A rectangle in the magnetic field B = 1.2

The vertices are (0, 0), (4, 0), (4, 3) and (0, 3). Bound the lowest eigenvalue λ₁ of the continuum (−i∇ − A)², with curl A = B and hard walls.

Bounds, including that on |A|, are rounded outwards (lower ones down, upper ones up). Percentages come from the printed bounds.

The flux is 1.2×12/2π = 2.29 quanta. Take A = B(−0.6y + 0.9, 0.4x − 0.8).

corner | A/B | squared
(0, 0) | (0.9, −0.8) | 1.45
(4, 0) | (0.9, 0.8) | 1.45
(4, 3) | (−0.9, 0.8) | 1.45
(0, 3) | (−0.9, −0.8) | 1.45

So |A| ≤ 1.21B, and by the triangle inequality no √λₙ moves faster than 1.21 per unit of B. If the bound so carried for level n exceeds Ritz value n − 1, Lehmann–Goerisch restores tight lower bounds below n. Each step thus spends at least one level. At B = 0, where Lehmann–Goerisch starts the chain from Liu's bound on a higher level, 1.7134 ≤ λ₁ ≤ 1.7135. Each row carries one bound to the next field, checks it against the Ritz value below it, and encloses λ₁ there.

at the old B | new B | carried bound | Ritz | λ₁
λ₁₃ ≥ 18.16 | 0.15 | (√18.16 − 0.1815)² ≥ 16.64 | λ₁₂ ≤ 16.57 | 1.717 to 1.718
λ₁₂ ≥ 16.50 | 0.24 | (√16.50 − 0.1089)² ≥ 15.62 | λ₁₁ ≤ 15.56 | 1.724 to 1.725
λ₁₁ ≥ 15.55 | 0.45 | (√15.55 − 0.2541)² ≥ 13.61 | λ₁₀ ≤ 13.53 | 1.750 to 1.751
λ₁₀ ≥ 13.52 | 0.53 | (√13.52 − 0.0968)² ≥ 12.81 | λ₉ ≤ 12.72 | 1.764 to 1.765
λ₉ ≥ 12.71 | 0.67 | (√12.71 − 0.1694)² ≥ 11.53 | λ₈ ≤ 11.43 | 1.795 to 1.796
λ₈ ≥ 11.41 | 0.72 | (√11.41 − 0.0605)² ≥ 11.00 | λ₇ ≤ 10.89 | 1.808 to 1.809
λ₇ ≥ 10.88 | 1.04 | (√10.88 − 0.3872)² ≥ 8.475 | λ₆ ≤ 8.429 | 1.909 to 1.910
λ₆ ≥ 8.427 | 1.08 | (√8.427 − 0.0484)² ≥ 8.148 | λ₅ ≤ 8.087 | 1.924 to 1.925
λ₅ ≥ 8.086 | 1.2 | (√8.086 − 0.1452)² ≥ 7.281 | λ₄ ≤ 5.976 | 1.97231 to 1.97232

After 9 steps with 761 quintic functions (1.4 s), 1.97231 ≤ λ₁ ≤ 1.97232, a width of 0.0039% of the magnetic shift, which is about 1.97232 − 1.7134 = 0.25892. Also 3.325 ≤ λ₂ ≤ 3.326 and 5.366 ≤ λ₃ ≤ 5.367. The Landau bound λ₁ ≥ B reaches 61% of λ₁, and the diamagnetic bound, which is the field-free 1.7134, reaches 87%. Uncertified, the field-free state has the position covariance C ≈ [0.523, 0; 0, 0.294], so its shift B² det C/tr C ≈ 0.271 in the best linear gauge is 1.05 times the true one.